Barta's bound for the XXZ model on a 10-site fragment of the triangular lattice

For 10 spins 1/2, H = Σ (−SᵢˣSⱼˣ − SᵢʸSⱼʸ + SᵢᶻSⱼᶻ) over 15 bonds: 1–2, 1–4, 1–5, 2–5, 3–4, 3–7, 3–8, 4–5, 4–8, 6–7, 6–9, 6–10, 7–8, 7–10, 9–10. Bound the lowest energy E with total Sᶻ = 0, and the step from E to the lowest energy with Sᶻ = 1.

Bounds are rounded outwards (lower ones down, upper ones up) unless marked “about”. Errors and the step's range come from the printed bounds.

Every exchange element is −1/2, though the graph has odd loops, so E ≥ min Hψ/ψ for any ψ > 0 on the 252 configurations with 5 spins down. If a counts antiparallel bonds, ψ = 1 has Hψ/ψ = 3.75 − a. As a is at most 11 and averages 15×2×5×5/(10×9) = 25/3, −7.25 ≤ E ≤ −4.583.

Take ψ = tᵃ with t = 1.29. Exchanging an antiparallel bond's spins adds −½t^(the change in a) to the diagonal energy. The worst configuration at each a:
a | configurations | down spins of the worst | Hψ/ψ
11 | 16 | {1,3,5,7,9} | −1.75 − ½(1 + 10t⁻¹) ≥ −6.126
10 | 52 | {1,3,5,6,7} | −1.25 − ½(3t + 2 + 5t⁻¹) ≥ −6.123
9 | 64 | {1,2,3,6,7} | −0.75 − ½(6t + 3) ≥ −6.120
8 | 56 | {2,3,4,8,9} | −0.25 − ½(2t³ + 4t + 2t⁻¹) ≥ −5.752
7 | 32 | {2,3,6,7,8} | 0.25 − ½(3t³ + 3t + 1) ≥ −5.406
6 | 8 | {2,3,4,7,8} | 0.75 − ½(2t³ + 2t + 2t⁻¹) ≥ −3.462
5 | 16 | {1,3,4,7,8} | 1.25 − ½(3t³ + t + 1) ≥ −3.116
4 | 4 | {1,3,4,5,8} | 1.75 − ½(2t³ + 2t) ≥ −1.687
3 | 4 | {1…5} | 2.25 − ½(2t³ + 1) ≥ −0.397
So E ≥ −6.126. Raising t worsens the row a = 9, and lowering it a = 11. Numerically, those values of a hold 26% and 22% of the true state's weight.

For comparison, H is half the sum of the stars of 2, 3 and 4 bonds around every site, with the minima −(2 + 2)/4, −(3 + 2)/4 and −(4 + 2)/4, so E ≥ ½(−2×1 − 6×1.25 − 2×1.5) = −6.25.

The eigenvector certifies −5.64890 ≤ E ≤ −5.64889. Barta's and Rayleigh's bounds, each optimized, with parameters counted after symmetry and errors relative to that upper end:
  tᵃ (1 parameter): −6.123 (8.4%) and −5.482 (3.0%)
  a factor per bond (5 parameters): −5.921 (4.8%) and −5.553 (1.7%)
  + pairs at distance 2 (8 parameters): −5.703 (0.96%) and −5.64836 (0.0094%)
  + all pairs (10 parameters): −5.676 (0.48%) and −5.64861 (0.0050%)
Rayleigh's best t is about 1.443, and at its unrounded value Barta's bound is about −6.9.

With 4 spins down, such functions give [−5.387, −5.32098]. So by them alone the step lies between −5.387 + 5.64861 = 0.26161 and −5.32098 + 5.676 = 0.35502. That sector's eigenvector certifies [−5.32182, −5.32181], and the two eigenvectors narrow the difference to [0.32707, 0.32709].